# A lower bound from local energies: 7 electrons in 6 orbitals of CH₂=CH···CH₃···SH with C1 1.62 Å from C5 and 3.01 Å from S

The reacting complex CH₂=CH···CH₃···SH, with C1 1.62 Å from C5 and 3.01 Å from S, in a straight line. Its heavy atoms lie in the xy plane. Bond lengths in Å: C5–C6 1.32. We keep 7 electrons in 6 atom-centred combinations of ROHF/6-31G orbitals of the doublet, and freeze the other 34. They are 1 = sp(C1→C5), 2 = sp(C5→C1), 3 = p(S), 4 = pz(C5), 5 = pz(C6), 6 = pz(S). Only the Coulomb integrals (pp|qq) and the larger exchange integrals (pq|pq) are kept, and the mean field of the others is included in h. Off-diagonal elements of h that are smaller than 20 millihartree are dropped.

H = Σ h_pq E_pq + ½ Σ (pq|rs) (E_pq E_rs − δ_qr E_ps), where E_pq = a†_p↑ a_q↑ + a†_p↓ a_q↓. It is defined by these rounded integrals, in units of 5 millihartree, with h_pq = h_qp and (pq|rs) = (qp|rs) = (rs|pq). Any others are zero.
h11 = −387, h22 = −432, h33 = −357, h44 = −388, h55 = −304, h66 = −354, h12 = −73, h13 = 8, h23 = −4, h45 = −31
(11|11) = 150, (11|22) = 92, (11|33) = 35, (11|44) = 70, (11|55) = 44, (11|66) = 32, (22|22) = 158, (22|33) = 25, (22|44) = 121, (22|55) = 63, (22|66) = 24, (33|33) = 95, (33|44) = 23, (33|55) = 19, (33|66) = 85, (44|44) = 124, (44|55) = 66, (44|66) = 23, (55|55) = 121, (55|66) = 19, (66|66) = 96
(24|24) = 13, (36|36) = 5

Proved bounds are rounded outwards, and the gaps between them come from the printed numbers. Means, estimates and other approximate numbers below are rounded one at a time, so a list of them can miss its exact total in the last digit, and one that shows as zero may just be small. The bounds and gains that are used to compare choices come from unrounded coefficients, so a proof with rounded ones can differ from them. Choices that are combined are tuned again together, so their gains do not simply add.

The aim is to bound the lowest energy E with four up and three down electrons from below, using only a guess at the sizes of the ground state's amplitudes.

## A trial state

For an upper bound use a Gutzwiller state ψ. Start from the determinant with these molecular orbitals, given as unnormalized combinations of orbitals 1 to 6:
two electrons in each of (9, 10, 0, 0, 0, 0), (−1, 1, 20, 0, 0, 0) and (0, 0, 0, 9, 10, 0)
one up electron in (0, 0, 0, 0, 0, 1)
Expand it in occupations of the original orbitals, and multiply each term by g_p for every doubly occupied p, with g = (0.85, 0.75, 0.95, 0.65, 0.65, 0.95).
Let z1 be the number of electrons in orbital 1 minus one, m1 its up electrons minus its down electrons, and so on. Summing exactly over the determinants of ψ gives, after rounding,
⟨z⟩ ≈ (−0.03, 0.04, 0.99, −0.06, 0.06, 0.00)
⟨z²⟩ ≈ (0.39, 0.39, 0.99, 0.30, 0.30, 0.00)
The off-diagonal elements of h contribute −200.529 to its energy and the rest of H −1526.152, both rounded up, so E ≤ −1726.68.

## One square for each pair of determinants

Choose any positive number u_I for each determinant I. If H connects I and J by the element t, take the vector v = u_J |I⟩ ± u_I |J⟩, with the sign of t. The nonnegative operator |t| v v†/(u_I u_J) has that same element, and has |t| u_J/u_I and |t| u_I/u_J on its diagonal. Subtracting one of these for every such pair leaves a diagonal operator, with the values
e_I = H_II − Σ_J |H_IJ| u_J/u_I, summed over J ≠ I.
So E is at least the lowest of these local energies, which is Barta's inequality. The off-diagonal elements of H are the h_pq, for an electron that moves between p and q, and the exchange integrals (pq|pq), for two opposite spins that change places or a pair that moves. Measure the local energies from −1574, the lowest H_II, and write a determinant by what each orbital holds.

Taking every u = 1 gives Gershgorin's bound.

The lowest local energies are those of these determinants, and of any with the same sum:
|↓↑↑↑↓2⟩: 0 − 2·73 − 2·31 − 2·8 = −224
|↓↑↑↓↑2⟩: 13 − 2·73 − 2·31 − 2·8 − 13 = −224
|↑↓2↑↓↑⟩: 13 − 2·73 − 2·31 − 13 − 8 − 4 = −220
So E ≥ −1574 − 224 = −1798. The mean local energy, weighted by u², is about 20.24.
That mean is the energy of u itself when the signs are ignored, so no choice of u can give a bound above it.

## Improving the guess

Raising u for a determinant raises its own local energy and lowers its neighbours'. So u should grow where the local energy is lowest. Take u to be a product of factors g^f, like a Jastrow factor, where each f is a simple function of the occupations. These are the families to try:
- each orbital's charge: z1, z2, z3, z4, z5, z6
- Gutzwiller factors: z1², z2², z3², z4², z5², z6²
- each orbital's spin: m1, m2, m3, m4, m5, m6
- spins across the strong hops: m1 m2, m4 m5
- charges across the strong hops: z1 z2, z4 z5
- both ends of a strong hop charged: z1² z2², z4² z5²
- other pairs of charges: z1 z3, z1 z4, z1 z5, z2 z4, z2 z5, z3 z6
- other coupled spins: m1 m3, m2 m3, m2 m4, m3 m6
A family is promising if it accounts for much of the variation in the local energy. So each round shows the share of its variance, weighted by u², that a least-squares fit gains from the family. But the bound depends only on the lowest local energies, so a family helps only if it tells those determinants from their neighbours. The last column is the lowest local energy with that family added, when all the g are tuned to make it highest (computed, not proved). We take the best by that column, for up to four rounds. After each choice we tune the g with a preference for values near 1, round them, and then adjust them in steps of 0.01 to raise the bound. That preference, as well as the rounding, can leave the bound below the value in the table.

## Round 1

| family | share of the variance | lowest local energy |
| --- | --- | --- |
| each orbital's charge | 57% | −224.0 |
| Gutzwiller factors | 13% | −190.0 |
| each orbital's spin | 0% | −220.7 |
| spins across the strong hops | 11% | −188.7 |
| charges across the strong hops | 23% | −195.5 |
| both ends of a strong hop charged | 5% | −191.4 |
| other pairs of charges | 10% | −221.7 |
| other coupled spins | 0% | −220.0 |

Take spins across the strong hops. Tuning, rounding and adjusting the g gives
u = 0.83^(m1 m2) · 0.88^(m4 m5)

The lowest local energies are those of these determinants, and of any with the same sum, where the ratios are shown rounded:
|↓↑↑↑↓2⟩: 0 − 162·0.83 − 62·0.88 ≈ −189.02
|↑↓2↓↑↑⟩: 0 − 158·0.83 − 62·0.88 ≈ −185.70
|02202↑⟩: 87 − 146·1.205 − 62·1.136 − 29·1.000 ≈ −188.36
So E ≥ −1574 − 189.02 = −1763.02. The mean local energy, weighted by u², is about 9.10.

## Round 2

| family | share of the variance | lowest local energy |
| --- | --- | --- |
| each orbital's charge | 54% | −183.0 |
| Gutzwiller factors | 6% | −184.1 |
| each orbital's spin | 0% | −187.5 |
| charges across the strong hops | 30% | −176.6 |
| both ends of a strong hop charged | 2% | −180.5 |
| other pairs of charges | 10% | −171.4 |
| other coupled spins | 0% | −184.8 |

Take other pairs of charges. Tuning, rounding and adjusting the g gives
u = 0.8^(m1 m2) · 0.68^(m4 m5) · 0.97^(z1 z3) · 1.62^(z1 z4) · 1.48^(z1 z5) · 1.53^(z2 z4) · 1.56^(z2 z5)

The lowest local energies are those of these determinants, and of any with the same sum, where the ratios are shown rounded:
|↓↑↑↑↓2⟩: 0 − 146·0.800 − 62·0.680 − 16·0.825 ≈ −172.16
|022↑↓↑⟩: 63 − 146·1.2125 − 31·0.7589 − 31·0.6093 − 16·0.9700 ≈ −171.96
|02↑↑↓2⟩: 65 − 146·1.2500 − 31·0.7589 − 31·0.6093 − 8·1.0000 − 4·1.0309 ≈ −172.04
So E ≥ −1574 − 172.16 = −1746.16. The mean local energy, weighted by u², is about 53.42.

## Round 3

| family | share of the variance | lowest local energy |
| --- | --- | --- |
| each orbital's charge | 26% | −168.4 |
| Gutzwiller factors | 2% | −166.5 |
| each orbital's spin | 0% | −168.9 |
| charges across the strong hops | 23% | −164.6 |
| both ends of a strong hop charged | 0% | −164.6 |
| other coupled spins | 0% | −167.0 |

Take both ends of a strong hop charged. Tuning, rounding and adjusting the g gives
u = 0.38^(m1 m2) · 0.89^(m4 m5) · 0.98^(z1 z3) · 1.63^(z1 z4) · 1.46^(z1 z5) · 1.55^(z2 z4) · 1.55^(z2 z5) · 2.11^(z1² z2²) · 0.76^(z4² z5²)

The lowest local energies are those of these determinants, and of any with the same sum, where the ratios are shown rounded:
|↓↑↑↑↓2⟩: 0 − 146·0.8018 − 62·0.6764 − 16·0.3878 ≈ −165.20
|022↑↓↑⟩: 63 − 146·1.2222 − 31·0.7552 − 31·0.6059 − 16·0.4645 ≈ −165.07
|02↑↑↓2⟩: 65 − 146·1.2472 − 31·0.7552 − 31·0.6059 − 8·0.4739 − 4·0.4836 ≈ −165.01
So E ≥ −1574 − 165.21 = −1739.21. The mean local energy, weighted by u², is about 35.85.

## Round 4

| family | share of the variance | lowest local energy |
| --- | --- | --- |
| each orbital's charge | 28% | −162.2 |
| Gutzwiller factors | 2% | −161.6 |
| each orbital's spin | 0% | −163.7 |
| charges across the strong hops | 32% | −164.6 |
| other coupled spins | 0% | −160.4 |

Take other coupled spins. Tuning, rounding and adjusting the g gives
u = 0.34^(m1 m2) · 0.89^(m4 m5) · 0.98^(z1 z3) · 1.51^(z1 z4) · 1.25^(z1 z5) · 1.43^(z2 z4) · 1.32^(z2 z5) · 1.07^(z3 z6) · 2.4^(z1² z2²) · 0.76^(z4² z5²) · 0.89^(m1 m3) · 0.9^(m2 m3) · 1.04^(m2 m4)

The lowest local energies are those of these determinants, and of any with the same sum, where the ratios are shown rounded:
|↑↑↑↓↓2⟩: 13 − 13·13.483 ≈ −162.28
|022↑↓↑⟩: 63 − 73·1.2490 − 73·1.1548 − 31·0.7542 − 31·0.6066 − 16·0.4588 ≈ −162.00
|02202↑⟩: 87 − 146·1.07704 − 62·1.32584 − 16·0.37980 − 13·0.25171 ≈ −161.80
So E ≥ −1574 − 162.28 = −1736.28. The mean local energy, weighted by u², is about 19.70.

## Where the slack is

The bound is about 9.60 below the upper bound. In ψ the squares account for 4.42 of that, and local energies above the lowest for 5.18. A perfect u would give about −1727.56 (computed, not proved), which is the lowest energy if every off-diagonal element of H is made negative. The rest of the way to E is the price of ignoring the signs, which can't all be favourable around every loop of moves.

## Result

So −1736.28 ≤ E ≤ −1726.68 is proved for this Hamiltonian. The window is 9.60 wide (about 48 millihartree). Diagonalizing in floating point gives E ≈ −1727.41, which isn't part of the proof.

# The same method for 7 electrons in 6 orbitals of CH₂=CH···CH₃···SH with C1 1.75 Å from C5 and 2.50 Å from S

The reacting complex CH₂=CH···CH₃···SH, with C1 1.75 Å from C5 and 2.50 Å from S, in a straight line. Its heavy atoms lie in the xy plane. Bond lengths in Å: C5–C6 1.32. We keep 7 electrons in 6 atom-centred combinations of ROHF/6-31G orbitals of the doublet, and freeze the other 34. They are 1 = sp(C1→C5), 2 = sp(C5→C1), 3 = p(S), 4 = pz(C5), 5 = pz(C6), 6 = pz(S). Only the Coulomb integrals (pp|qq) and the larger exchange integrals (pq|pq) are kept, and the mean field of the others is included in h. Off-diagonal elements of h that are smaller than 20 millihartree are dropped.

H = Σ h_pq E_pq + ½ Σ (pq|rs) (E_pq E_rs − δ_qr E_ps), where E_pq = a†_p↑ a_q↑ + a†_p↓ a_q↓. It is defined by these rounded integrals, in units of 5 millihartree, with h_pq = h_qp and (pq|rs) = (qp|rs) = (rs|pq). Any others are zero.
h11 = −389, h22 = −432, h33 = −369, h44 = −389, h55 = −306, h66 = −366, h12 = −59, h13 = 15, h23 = −6, h45 = −31
(11|11) = 143, (11|22) = 85, (11|33) = 42, (11|44) = 65, (11|55) = 42, (11|66) = 39, (22|22) = 152, (22|33) = 27, (22|44) = 119, (22|55) = 62, (22|66) = 27, (33|33) = 96, (33|44) = 25, (33|55) = 21, (33|66) = 85, (44|44) = 123, (44|55) = 66, (44|66) = 25, (55|55) = 121, (55|66) = 21, (66|66) = 95
(24|24) = 12, (36|36) = 5

The aim is to bound the lowest energy E with four up and three down electrons from below, using only a guess at the sizes of the ground state's amplitudes.

## A trial state

For an upper bound use a Gutzwiller state ψ. Start from the determinant with these molecular orbitals, given as unnormalized combinations of orbitals 1 to 6:
two electrons in each of (4, 5, 0, 0, 0, 0), (−4, 3, 50, 0, 0, 0) and (0, 0, 0, 47, 50, 0)
one up electron in (0, 0, 0, 0, 0, 1)
Expand it in occupations of the original orbitals, and multiply each term by g_p for every doubly occupied p, with g = (0.9, 0.7, 0.8, 0.65, 0.65, 1).
Summing exactly over the determinants of ψ gives, after rounding,
⟨z⟩ ≈ (−0.06, 0.09, 0.98, −0.04, 0.04, 0.00)
⟨z²⟩ ≈ (0.39, 0.39, 0.98, 0.30, 0.30, 0.00)
The off-diagonal elements of h contribute −176.4657 to its energy and the rest of H −1542.0347, both rounded up, so E ≤ −1718.50.

## One square for each pair of determinants

The off-diagonal elements of H are the h_pq, for an electron that moves between p and q, and the exchange integrals (pq|pq), for two opposite spins that change places or a pair that moves. Measure the local energies from −1591, the lowest H_II, and write a determinant by what each orbital holds.

Taking every u = 1 gives Gershgorin's bound.

The lowest local energies are those of these determinants, and of any with the same sum:
|↓↑↑↑↓2⟩: 0 − 2·59 − 2·31 − 2·15 = −210
|↓↑↑↓↑2⟩: 12 − 2·59 − 2·31 − 2·15 − 12 = −210
|↑↓2↑↓↑⟩: 13 − 2·59 − 2·31 − 15 − 12 − 6 = −200
So E ≥ −1591 − 210 = −1801. The mean local energy, weighted by u², is about 17.99.

## Improving the guess

Take u to be a product of factors g^f, like a Jastrow factor, where each f is a simple function of the occupations. These are the families to try:
- each orbital's charge: z1, z2, z3, z4, z5, z6
- Gutzwiller factors: z1², z2², z3², z4², z5², z6²
- each orbital's spin: m1, m2, m3, m4, m5, m6
- spins across the strong hops: m1 m2, m4 m5
- charges across the strong hops: z1 z2, z4 z5
- both ends of a strong hop charged: z1² z2², z4² z5²
- other pairs of charges: z1 z3, z1 z4, z1 z5, z2 z4, z2 z5, z3 z6
- other coupled spins: m1 m3, m2 m3, m2 m4, m3 m6
The last column is the lowest local energy with that family added, when all the g are tuned to make it highest (computed, not proved).

## Round 1

| family | share of the variance | lowest local energy |
| --- | --- | --- |
| each orbital's charge | 57% | −210.0 |
| Gutzwiller factors | 15% | −178.3 |
| each orbital's spin | 0% | −202.7 |
| spins across the strong hops | 9% | −175.6 |
| charges across the strong hops | 21% | −184.9 |
| both ends of a strong hop charged | 6% | −180.9 |
| other pairs of charges | 10% | −203.5 |
| other coupled spins | 0% | −200.7 |

Take spins across the strong hops. Tuning, rounding and adjusting the g gives
u = 0.81^(m1 m2) · 0.9^(m4 m5)

The lowest local energies are those of these determinants, and of any with the same sum, where the ratios are shown rounded:
|↓↑↑↑↓2⟩: 0 − 148·0.81 − 62·0.90 ≈ −175.68
|022↑↓↑⟩: 57 − 118·1.2346 − 62·0.9000 − 30·1.0000 ≈ −174.48
|02202↑⟩: 81 − 118·1.2346 − 62·1.1111 − 42·1.0000 ≈ −175.57
So E ≥ −1591 − 175.68 = −1766.68. The mean local energy, weighted by u², is about 8.18.

## Round 2

| family | share of the variance | lowest local energy |
| --- | --- | --- |
| each orbital's charge | 55% | −167.3 |
| Gutzwiller factors | 8% | −169.2 |
| each orbital's spin | 1% | −172.9 |
| charges across the strong hops | 27% | −160.9 |
| both ends of a strong hop charged | 3% | −163.8 |
| other pairs of charges | 10% | −156.1 |
| other coupled spins | 1% | −168.0 |

Take other pairs of charges. Tuning, rounding and adjusting the g gives
u = 0.77^(m1 m2) · 0.66^(m4 m5) · 0.94^(z1 z3) · 1.6^(z1 z4) · 1.45^(z1 z5) · 1.5^(z2 z4) · 1.54^(z2 z5) · 1.14^(z3 z6)

The lowest local energies are those of these determinants, and of any with the same sum, where the ratios are shown rounded:
|↓↑↑↑↓2⟩: 0 − 118·0.7700 − 62·0.6600 − 15·0.9338 − 15·0.7186 ≈ −156.57
|022↑↓↑⟩: 57 − 118·1.2208 − 30·0.9400 − 31·0.7477 − 31·0.5826 ≈ −156.49
|02202↑⟩: 81 − 118·1.07760 − 62·1.33744 − 30·0.85188 − 12·0.16471 ≈ −156.61
So E ≥ −1591 − 156.62 = −1747.62. The mean local energy, weighted by u², is about 52.49.

## Round 3

| family | share of the variance | lowest local energy |
| --- | --- | --- |
| each orbital's charge | 24% | −150.4 |
| Gutzwiller factors | 2% | −148.0 |
| each orbital's spin | 0% | −150.4 |
| charges across the strong hops | 21% | −147.8 |
| both ends of a strong hop charged | 1% | −147.8 |
| other coupled spins | 0% | −149.7 |

Take both ends of a strong hop charged. Tuning, rounding and adjusting the g gives
u = 0.5^(m1 m2) · 0.81^(m4 m5) · 0.95^(z1 z3) · 1.61^(z1 z4) · 1.45^(z1 z5) · 1.49^(z2 z4) · 1.52^(z2 z5) · 1.03^(z3 z6) · 1.55^(z1² z2²) · 0.82^(z4² z5²)

The lowest local energies are those of these determinants, and of any with the same sum, where the ratios are shown rounded:
|↓↑↑↑↓2⟩: 0 − 118·0.7750 − 62·0.6642 − 15·0.5421 − 15·0.5110 ≈ −148.43
|↓↓↑↑↑2⟩: 12 − 12·6.097 − 15·2.168 − 15·2.044 − 6·2.060 − 6·1.942 ≈ −148.36
|02↑022⟩: 83 − 118·1.13916 − 62·1.32919 − 15·0.56412 − 6·0.68568 − 12·0.16698 ≈ −148.41
So E ≥ −1591 − 148.43 = −1739.43. The mean local energy, weighted by u², is about 38.77.

## Round 4

| family | share of the variance | lowest local energy |
| --- | --- | --- |
| each orbital's charge | 27% | −143.7 |
| Gutzwiller factors | 2% | −140.7 |
| each orbital's spin | 0% | −145.8 |
| charges across the strong hops | 31% | −147.7 |
| other coupled spins | 0% | −140.2 |

Take other coupled spins. Tuning, rounding and adjusting the g gives
u = 0.41^(m1 m2) · 0.82^(m4 m5) · 0.94^(z1 z3) · 1.48^(z1 z4) · 1.27^(z1 z5) · 1.21^(z2 z4) · 1.19^(z2 z5) · 1.13^(z3 z6) · 1.96^(z1² z2²) · 0.81^(z4² z5²) · 0.81^(m1 m3) · 0.84^(m2 m3) · 1.04^(m2 m4)

The lowest local energies are those of these determinants, and of any with the same sum, where the ratios are shown rounded:
|↓↑↑↓↑2⟩: 12 − 118·0.8059 − 62·0.6908 − 15·0.4753 − 15·0.3722 − 12·0.1602 ≈ −140.56
|↓↑↑022⟩: 58 − 59·0.888 − 31·1.566 − 31·1.448 − 59·0.676 − 15·0.554 − 15·0.319 ≈ −140.81
|02220↑⟩: 145 − 118·1.34063 − 62·1.72552 − 30·0.68999 ≈ −140.88
So E ≥ −1591 − 140.88 = −1731.88. The mean local energy, weighted by u², is about 14.63.

## Where the slack is

The bound is about 13.38 below the upper bound. In ψ the squares account for 7.54 of that, and local energies above the lowest for 5.84. A perfect u would give about −1720.89 (computed, not proved), which is the lowest energy if every off-diagonal element of H is made negative. The rest of the way to E is the price of ignoring the signs, which can't all be favourable around every loop of moves.

## Result

So −1731.88 ≤ E ≤ −1718.50 is proved for this Hamiltonian. The window is 13.38 wide (about 67 millihartree). Diagonalizing in floating point gives E ≈ −1719.29, which isn't part of the proof.

# The same method for 7 electrons in 6 orbitals of CH₂=CH···CH₃···SH with C1 1.93 Å from C5 and 2.22 Å from S

The reacting complex CH₂=CH···CH₃···SH, with C1 1.93 Å from C5 and 2.22 Å from S, in a straight line. Its heavy atoms lie in the xy plane. Bond lengths in Å: C5–C6 1.32. We keep 7 electrons in 6 atom-centred combinations of ROHF/6-31G orbitals of the doublet, and freeze the other 34. They are 1 = p(C1→C5), 2 = sp(C5→C1), 3 = p(S), 4 = pz(C5), 5 = pz(C6), 6 = pz(S). Only the Coulomb integrals (pp|qq) and the larger exchange integrals (pq|pq) are kept, and the mean field of the others is included in h. Off-diagonal elements of h that are smaller than 20 millihartree are dropped.

H = Σ h_pq E_pq + ½ Σ (pq|rs) (E_pq E_rs − δ_qr E_ps), where E_pq = a†_p↑ a_q↑ + a†_p↓ a_q↓. It is defined by these rounded integrals, in units of 5 millihartree, with h_pq = h_qp and (pq|rs) = (qp|rs) = (rs|pq). Any others are zero.
h11 = −381, h22 = −427, h33 = −375, h44 = −384, h55 = −304, h66 = −373, h12 = −45, h13 = 24, h23 = −6, h45 = −31
(11|11) = 134, (11|22) = 75, (11|33) = 48, (11|44) = 58, (11|55) = 39, (11|66) = 44, (22|22) = 144, (22|33) = 28, (22|44) = 115, (22|55) = 61, (22|66) = 28, (33|33) = 98, (33|44) = 25, (33|55) = 21, (33|66) = 86, (44|44) = 123, (44|55) = 66, (44|66) = 25, (55|55) = 120, (55|66) = 21, (66|66) = 95
(24|24) = 12, (36|36) = 5

The aim is to bound the lowest energy E with four up and three down electrons from below, using only a guess at the sizes of the ground state's amplitudes.

## A trial state

For an upper bound use a Gutzwiller state ψ. Start from the determinant with these molecular orbitals, given as unnormalized combinations of orbitals 1 to 6:
two electrons in each of (13, 20, 0, 0, 0, 0), (−3, 2, 20, 0, 0, 0) and (0, 0, 0, 19, 20, 0)
one up electron in (0, 0, 0, 0, 0, 1)
Expand it in occupations of the original orbitals, and multiply each term by g_p for every doubly occupied p, with g = (0.9, 0.6, 0.75, 0.65, 0.65, 1).
Summing exactly over the determinants of ψ gives, after rounding,
⟨z⟩ ≈ (−0.11, 0.19, 0.92, −0.03, 0.03, 0.00)
⟨z²⟩ ≈ (0.38, 0.39, 0.92, 0.30, 0.30, 0.00)
The off-diagonal elements of h contribute −155.65 to its energy and the rest of H −1541.95, both rounded up, so E ≤ −1697.60.

## One square for each pair of determinants

The off-diagonal elements of H are the h_pq, for an electron that moves between p and q, and the exchange integrals (pq|pq), for two opposite spins that change places or a pair that moves. Measure the local energies from −1595, the lowest H_II, and write a determinant by what each orbital holds.

Taking every u = 1 gives Gershgorin's bound.

The lowest local energies are those of these determinants, and of any with the same sum:
|↓↑↑↑↓2⟩: 0 − 2·45 − 2·31 − 2·24 = −200
|↓↑↑↓↑2⟩: 12 − 2·45 − 2·31 − 2·24 − 12 = −200
|↑↓2↑↓↑⟩: 17 − 2·45 − 2·31 − 24 − 12 − 6 = −177
So E ≥ −1595 − 200 = −1795. The mean local energy, weighted by u², is about 16.56.

## Improving the guess

Take u to be a product of factors g^f, like a Jastrow factor, where each f is a simple function of the occupations. These are the families to try:
- each orbital's charge: z1, z2, z3, z4, z5, z6
- Gutzwiller factors: z1², z2², z3², z4², z5², z6²
- each orbital's spin: m1, m2, m3, m4, m5, m6
- spins across the strong hops: m1 m2, m1 m3, m4 m5
- charges across the strong hops: z1 z2, z1 z3, z4 z5
- both ends of a strong hop charged: z1² z2², z1² z3², z4² z5²
- other pairs of charges: z1 z4, z1 z5, z1 z6, z2 z4, z2 z5, z3 z6
- other coupled spins: m2 m3, m2 m4, m3 m6
The last column is the lowest local energy with that family added, when all the g are tuned to make it highest (computed, not proved).

## Round 1

| family | share of the variance | lowest local energy |
| --- | --- | --- |
| each orbital's charge | 54% | −200.0 |
| Gutzwiller factors | 17% | −170.1 |
| each orbital's spin | 0% | −185.5 |
| spins across the strong hops | 10% | −161.2 |
| charges across the strong hops | 18% | −177.5 |
| both ends of a strong hop charged | 8% | −171.7 |
| other pairs of charges | 12% | −200.0 |
| other coupled spins | 0% | −182.5 |

Take spins across the strong hops. Tuning, rounding and adjusting the g gives
u = 0.89^(m1 m2) · 0.86^(m1 m3) · 0.89^(m4 m5)

The lowest local energies are those of these determinants, and of any with the same sum, where the ratios are shown rounded:
|↓↑↑↑↓2⟩: 0 − 138·0.7654 − 62·0.8900 ≈ −160.81
|022↑↓↑⟩: 51 − 90·1.1236 − 48·1.1628 − 62·0.8900 ≈ −161.12
|02202↑⟩: 77 − 152·1.1236 − 48·1.1628 − 12·1.0000 ≈ −161.60
So E ≥ −1595 − 161.61 = −1756.61. The mean local energy, weighted by u², is about 9.18.

## Round 2

| family | share of the variance | lowest local energy |
| --- | --- | --- |
| each orbital's charge | 53% | −145.8 |
| Gutzwiller factors | 10% | −153.5 |
| each orbital's spin | 1% | −160.0 |
| charges across the strong hops | 22% | −142.3 |
| both ends of a strong hop charged | 5% | −145.7 |
| other pairs of charges | 13% | −146.7 |
| other coupled spins | 1% | −155.2 |

Take charges across the strong hops. Tuning, rounding and adjusting the g gives
u = 0.62^(m1 m2) · 0.87^(m1 m3) · 0.71^(m4 m5) · 0.73^(z1 z2) · 0.89^(z1 z3) · 0.95^(z4 z5)

The lowest local energies are those of these determinants, and of any with the same sum, where the ratios are shown rounded:
|↑↓↑↓↑2⟩: 0 − 90·0.9762 − 62·0.7474 − 12·0.7126 ≈ −142.75
|↑↑↓↓↑2⟩: 12 − 48·1.57666 − 62·0.74737 − 12·1.40323 − 12·1.31139 ≈ −142.59
|↓↓↑↑↑2⟩: 12 − 48·1.5767 − 12·5.1606 − 12·1.4032 ≈ −142.45
So E ≥ −1595 − 142.75 = −1737.75. The mean local energy, weighted by u², is about −18.02.

## Round 3

| family | share of the variance | lowest local energy |
| --- | --- | --- |
| each orbital's charge | 33% | −136.7 |
| Gutzwiller factors | 16% | −133.2 |
| each orbital's spin | 2% | −140.8 |
| both ends of a strong hop charged | 10% | −140.5 |
| other pairs of charges | 26% | −130.2 |
| other coupled spins | 2% | −133.5 |

Take other pairs of charges. Tuning, rounding and adjusting the g gives
u = 0.68^(m1 m2) · 0.83^(m1 m3) · 0.7^(m4 m5) · 0.91^(z1 z2) · 0.78^(z1 z3) · 1.1^(z4 z5) · 1.58^(z1 z4) · 1.43^(z1 z5) · 0.88^(z1 z6) · 1.48^(z2 z4) · 1.53^(z2 z5) · 0.95^(z3 z6)

The lowest local energies are those of these determinants, and of any with the same sum, where the ratios are shown rounded:
|↑↓↑↓↑2⟩: 0 − 45·1.02307 − 62·0.63636 − 45·0.79227 − 6·0.86240 − 6·0.77831 ≈ −130.99
|↓↑↑↑↓2⟩: 0 − 62·0.6364 − 45·0.7048 − 45·0.5458 − 24·0.7811 − 24·0.6703 ≈ −130.57
|↓↓↑↑↑2⟩: 12 − 12·4.4135 − 24·1.6893 − 24·1.4496 − 6·1.2848 − 6·1.1596 ≈ −130.96
So E ≥ −1595 − 130.99 = −1725.99. The mean local energy, weighted by u², is about 45.73.

## Round 4

| family | share of the variance | lowest local energy |
| --- | --- | --- |
| each orbital's charge | 6% | −121.8 |
| Gutzwiller factors | 11% | −116.1 |
| each orbital's spin | 1% | −129.2 |
| both ends of a strong hop charged | 7% | −130.1 |
| other coupled spins | 1% | −121.4 |

Take Gutzwiller factors. Tuning, rounding and adjusting the g gives
u = 0.57^(m1 m2) · 0.9^(m1 m3) · 0.77^(m4 m5) · 0.28^(z1 z2) · 0.81^(z1 z3) · 0.5^(z4 z5) · 0.5^(z1 z4) · 0.53^(z1 z5) · 0.88^(z1 z6) · 0.54^(z2 z4) · 0.66^(z2 z5) · 1.01^(z3 z6) · 0.64^(z1²) · 0.55^(z2²) · 0.94^(z3²) · 0.72^(z4²) · 0.59^(z5²)

The lowest local energies are those of these determinants, and of any with the same sum, where the ratios are shown rounded:
|↓↑↑↑↓2⟩: 0 − 62·0.65419 − 45·0.73286 − 45·0.56752 − 24·0.43730 − 24·0.33197 ≈ −117.54
|↑↑↓↓↑2⟩: 12 − 62·0.6542 − 24·1.3460 − 24·1.0218 − 12·1.8249 − 6·0.8245 − 6·0.8082 ≈ −117.08
|↓↓↑↑↑2⟩: 12 − 12·5.191 − 24·1.346 − 24·1.022 − 6·0.824 − 6·0.808 ≈ −116.92
So E ≥ −1595 − 117.54 = −1712.54. The mean local energy, weighted by u², is about −62.95.

## Where the slack is

The bound is about 14.94 below the upper bound. In ψ the squares account for 2.77 of that, and local energies above the lowest for 12.17. A perfect u would give about −1704.99 (computed, not proved), which is the lowest energy if every off-diagonal element of H is made negative. The rest of the way to E is the price of ignoring the signs, which can't all be favourable around every loop of moves.

## Result

So −1712.54 ≤ E ≤ −1697.60 is proved for this Hamiltonian. The window is 14.94 wide (about 75 millihartree). Diagonalizing in floating point gives E ≈ −1701.12, which isn't part of the proof.